Exactly solvable pieces for the spin-5/2 Heisenberg model on the triangle-decorated triakis triangular lattice, J = (1, 1, 3/4, −3/4, −1/2)

Spins 5/2 sit on the infinite triakis triangular lattice with an extra site joined to both ends of every bond. Its 2D cell has twelve sites (A, B1, B2, C1 to C3, D1 to D6), and A(1,0) is A shifted by (1,0) cells. Each cell's 27 bonds form five symmetry classes:
class 1, J₁ = 1: A–A(1,0), A–A(0,1), A–A(1,−1) (original bonds, making a connected net)
class 2, J₂ = 1: A–C1, A–C1(1,0), A–C2, A–C2(0,−1), A–C3, A–C3(1,−1) (making a connected net)
class 3, J₃ = 3/4: A–B1, A–B1(−1,0), A–B1(0,−1), A–B2, A–B2(1,0), A–B2(0,1) (original bonds, making a connected net)
class 4, J₄ = −3/4: A–D1, A–D2, A–D3(−1,0), A–D4, A–D5(1,0), A–D6 (making six-arm stars)
class 5, J₅ = −1/2: B1–D2, B1–D3, B1–D4(0,1), B2–D1, B2–D5, B2–D6(0,−1) (making three-arm stars)
H = Σ J Sᵢ·Sⱼ counts each bond once, with ħ = 1. Bound the ground-state energy per site, e.

Decimal bounds are rounded outwards (lower ones down, upper ones up). Gaps and percentages come from the printed numbers.

Let cₖ be the mean of ⟨S·S⟩ over class k. The classes have 1/4, 1/2, 1/2, 1/2 and 1/2 bonds per site, so e = (1/4)c₁ + (1/2)c₂ + (3/8)c₃ − (3/8)c₄ − (1/4)c₅. An operator inequality on a small piece, averaged over its symmetry copies, constrains c₁, c₂, c₃, c₄ and c₅ in any state. Minimizing e under such constraints gives a lower bound. A piece's sites are numbered as listed, and a sum of spins shares its letter with its quantum number.

Single bonds allow −35/4 ≤ c₁, c₂, c₃, c₄, c₅ ≤ 25/4, so e ≥ −55/4, with the optimum c = (−35/4, −35/4, −35/4, 25/4, 25/4).

Stars.
(a) On the twelve-arm star {A, B1, B2, C1, C2, C3, B1(−1,0), B1(0,−1), B2(1,0), B2(0,1), C1(1,0), C2(0,−1), C3(1,−1)}, K = S₂+…+S₁₃ and T = S₁+K give S₁·K = (1/2)T(T+1) − (1/2)K(K+1) − 35/8, with minimum −155/2 at (K, T) = (30, 55/2) (next −75 at (29, 53/2), then −145/2 at (28, 51/2)). Its six class-2 and six class-3 bonds give 6c₂ + 6c₃ ≥ −155/2, which the last optimum's −105 violates.
(b) The twelve-arm star {A, C1, C2, C3, A(1,0), A(−1,0), A(0,1), A(0,−1), C1(1,0), C2(0,−1), A(1,−1), A(−1,1), C3(1,−1)} has the levels of (a). Its six class-1 and six class-2 bonds give 6c₁ + 6c₂ ≥ −155/2, which the last optimum's −105 violates.
(c) On the 18-arm star {A, B1, B2, C1, C2, C3, A(1,0), A(−1,0), A(0,1), A(0,−1), B1(−1,0), B1(0,−1), B2(1,0), B2(0,1), C1(1,0), C2(0,−1), A(1,−1), A(−1,1), C3(1,−1)}, K = S₂+…+S₁₉ and T = S₁+K give S₁·K = (1/2)T(T+1) − (1/2)K(K+1) − 35/8, with minimum −115 at (K, T) = (45, 85/2) (next −225/2 at (44, 83/2), then −110 at (43, 81/2)). Its six class-1, six class-2 and six class-3 bonds give 6c₁ + 6c₂ + 6c₃ ≥ −115, which the last optimum's −315/2 violates.
By c₄ ≤ 25/4, c₅ ≤ 25/4, (a), (b) and (c), e = (3/8)(−c₄) + (1/4)(−c₅) + (1/24)(6c₂ + 6c₃) + (1/48)(6c₁ + 6c₂) + (1/48)(6c₁ + 6c₂ + 6c₃) ≥ −75/32 − 25/16 − 155/48 − 155/96 − 115/48 = −535/48, now at c = (−25/4, −20/3, −25/4, 25/4, 25/4).

Simplices.
(d) On the triangle {A, C1, A(−1,0)}, T = S₁+S₂+S₃ gives S₁·S₂ + S₁·S₃ + S₂·S₃ = (1/2)T(T+1) − 105/8, with minimum −51/4 at T = 1/2 (next −45/4 at 3/2, then −35/4 at 5/2). Its bonds 1–3 (class 1) and 1–2, 2–3 (class 2) give c₁ + 2c₂ ≥ −51/4, which the last optimum's −235/12 violates.
(e) On the tetrahedron {A, B1, A(1,0), A(0,1)}, T = S₁+S₂+S₃+S₄ gives S₁·S₂ + S₁·S₃ + S₁·S₄ + S₂·S₃ + S₂·S₄ + S₃·S₄ = (1/2)T(T+1) − 35/2, with minimum −35/2 at T = 0 (next −33/2 at 1, then −29/2 at 2). Its bonds 1–3, 1–4, 3–4 (class 1) and 1–2, 2–3, 2–4 (class 3) give 3c₁ + 3c₃ ≥ −35/2, which the last optimum's −75/2 violates.
By c₄ ≤ 25/4, c₅ ≤ 25/4, (a), (d) and (e), e = (3/8)(−c₄) + (1/4)(−c₅) + (1/24)(6c₂ + 6c₃) + (1/8)(c₁ + 2c₂) + (1/24)(3c₁ + 3c₃) ≥ −75/32 − 25/16 − 155/48 − 51/32 − 35/48 = −227/24, now at c = (17/36, −119/18, −227/36, 25/4, 25/4).

Complete multipartite pieces gain nothing, as c = (17/36, −119/18, −227/36, 25/4, 25/4) still satisfies all 15 inequalities kept for these pieces, which aren't listed here.

Pieces with weighted inner bonds.
(f) On the triangle {D1, A, B2}, K = S₂+S₃ and T = S₁+K give −6S₁·K + 5S₂·S₃ = −3T(T+1) + (11/2)K(K+1) − 35/2, with minimum −235/4 at (K, T) = (2, 9/2) and (3, 11/2) (next −215/4 at (1, 7/2) and (4, 13/2), then −175/4 at (0, 5/2) and (5, 15/2)). Its bonds 2–3 (class 3), 1–2 (class 4) and 1–3 (class 5), counted with their weights, give 5c₃ − 6c₄ − 6c₅ ≥ −235/4, which the last optimum's −3835/36 violates.
(g) On the triangle {C1, A, A(−1,0)}, K = S₂+S₃ and T = S₁+K give 8S₁·K + 5S₂·S₃ = 4T(T+1) − (3/2)K(K+1) − 315/4, with minimum −375/4 at (K, T) = (3, 1/2) and (4, 3/2) (next −355/4 at (5, 5/2), then −339/4 at (2, 1/2)). Its bonds 2–3 (class 1) and 1–2, 1–3 (class 2), counted with their weights, give 5c₁ + 16c₂ ≥ −375/4, which the last optimum's −1241/12 violates.
(h) On the tetrahedron {B1, A, A(1,0), A(0,1)}, K = S₂+S₃+S₄ and T = S₁+K give 9S₁·K + 5(S₂·S₃ + S₂·S₄ + S₃·S₄) = (9/2)T(T+1) − 2K(K+1) − 105, with minimum −255/2 at (K, T) = (7/2, 1) and (9/2, 2) (next −245/2 at (5/2, 0) and (11/2, 3), then −227/2 at (5/2, 1)). Its bonds 2–3, 2–4, 3–4 (class 1) and 1–2, 1–3, 1–4 (class 3), counted with their weights, give 15c₁ + 27c₃ ≥ −255/2, which the last optimum's −979/6 violates.
(i) On the 7-site piece {A, A(1,0), C1(1,0), B1, A(0,1), B2(1,0), A(1,−1)}, K = S₁+S₂, L = S₄+S₅, M = S₆+S₇, N = S₃+L+M and T = K+N give 2K·N + 2S₆·S₇ + 2S₄·S₅ + 5S₁·S₂ = T(T+1) − N(N+1) + M(M+1) + L(L+1) + (3/2)K(K+1) − 315/4, with minimum −327/4 at (K, L, M, N, T) = (2, 1, 1, 9/2, 5/2), (2, 1, 2, 11/2, 7/2), (2, 2, 2, 13/2, 9/2), (3, 2, 2, 13/2, 7/2) and others (next −323/4). Its five class-1, two class-2 and six class-3 bonds, counted with their weights, give 13c₁ + 4c₂ + 12c₃ ≥ −327/4, which the last optimum's −3455/36 violates.
By c₄ ≤ 25/4, (f), (g), (h) and (i), e = (1/8)(−c₄) + (1/24)(5c₃ − 6c₄ − 6c₅) + (137/4392)(5c₁ + 16c₂) + (10/1647)(15c₁ + 27c₃) + (1/4392)(13c₁ + 4c₂ + 12c₃) ≥ −25/32 − 235/96 − 17125/5856 − 425/549 − 109/5856 = −7627/1098, now at c = (−79/244, −1405/244, −3325/732, 25/4, −535/2196).

Trial states give upper bounds.
Point the spins in a plane, with A at 0°, B1 at 130°, B2 at 230°, C1 at 180°, C2 at 125°, C3 at 125°, D1 at 320°, D2 at 40°, D3 at 40°, D4 at 320°, D5 at 320°, D6 at 40°, and turn them by 0° and 250° per cell along the two axes. Then c₁ = (25/12)cos 0° + (25/6)cos 110°, c₂ = (25/6)cos 125° + (25/12)cos 180°, c₃ = (25/12)cos 120° + (25/6)cos 130°, c₄ = (25/4)cos 40° and c₅ = (25/12)cos 80° + (25/6)cos 90°, so e ≤ −5.3528.
Put B1, B2, C1, C2 and C3 down and A, D1, D2, D3, D4, D5 and D6 up in every cell. Then 0 of 3, 6 of 6, 6 of 6, 0 of 6 and 6 of 6 bonds are antiparallel, so c = (25/4, −25/4, −25/4, 25/4, −25/4) and e ≤ −75/16 = −4.6875.
On each antiparallel bond of class 2 or 3, with i up and j down, now apply exp(−2iθ SˣᵢSʸⱼ), and write s = sin θ, u = cos θ. These gates commute, and a partner of spin S shortens a site's mean spin by u^(2S). Summing 2S over a site's partners gives m = 60 (A), 15 (B1, B2), 10 (C1, C2, C3) and 0 (D1, D2, D3, D4, D5, D6). With g = uᵐ⁻¹, a gated bond's ⟨S·S⟩ is multiplied by gᵢgⱼ + s(gᵢ + gⱼ), and any other's by u^(2S) for each partner that its ends don't share:
  c₁ = (25/4)u⁹⁰
  c₂ = −(25/4)u⁶⁸ − (25/4)su⁹ − (25/4)su⁵⁹
  c₃ = −(25/4)u⁷³ − (25/4)su¹⁴ − (25/4)su⁵⁹
  c₄ = (25/4)u⁶⁰
  c₅ = −(25/4)u¹⁵
At s = 0.03, c ≈ (6.0018, −6.4309, −6.4168, 6.0834, −6.2079) and e ≤ −4.8506.

Each row keeps the pieces above it, except in the last column. Gaps run from the exact fractions above to the −5.3528 of the coplanar state, relative to its magnitude.
pieces added | inequalities kept for these pieces (the strongest for each left side) | e ≥ | gap | e ≥ from these and single bonds
single bonds | 10 | −13.7500 | 157% | −13.7500
stars | 22 | −11.1459 | 108% | −11.1459
simplices | 5 | −9.4584 | 77% | −10.3750
complete multipartite pieces | 15 | −9.4584 | 77% | −12.1875
pieces with weighted inner bonds | 669 | −6.9463 | 30% | −6.9463
The last column also rests on:
  2c₁ + 2c₂ ≥ −30, from equal weights on the square {A, A(1,0), A(0,1), C1(1,0)} (opposite corners first)
  2c₂ + 4c₃ ≥ −85/2, from equal weights on the complete bipartite graph of 2 + 3 sites {A, A(1,0), B1, B2(1,0), C1(1,0)}
  for simplices, e = (3/8)c₃ + (3/8)(−c₄) + (1/4)(−c₅) + (1/4)(c₁ + 2c₂) ≥ −105/32 − 75/32 − 25/16 − 51/16 = −83/8
  for complete multipartite pieces, e = (1/16)c₂ + (3/8)(−c₄) + (1/4)(−c₅) + (1/8)(2c₁ + 2c₂) + (3/32)(2c₂ + 4c₃) ≥ −35/64 − 75/32 − 25/16 − 15/4 − 255/64 = −195/16
Of the inequalities kept in all rows together, 700 aren't printed above, as no bound in the table needs them.

So −6.9463 ≤ e ≤ −5.3528. The coplanar state, with c ≈ (0.6582, −4.4732, −3.7199, 4.7878, 0.3618), leaves slack 1.4622 in c₄ ≤ 25/4, 9.2529 in (f), 25.4698 in (g), 36.9357 in (h) and 27.7750 in (i). Multiplied by 1/8, 1/24, 137/4392, 10/1647 and 1/4392, that is 11.5%, 24.2%, 49.9%, 14.1% and 0.4% of the gap of 1.5935 (100.1% in all, owing to rounding). With e ≤ −5.3528, single bonds and the lettered inequalities force −7.813 ≤ c₂ ≤ −0.856; −8.195 ≤ c₃ ≤ 4.643; c₄ ≥ −3.250; c₅ ≥ −7.999.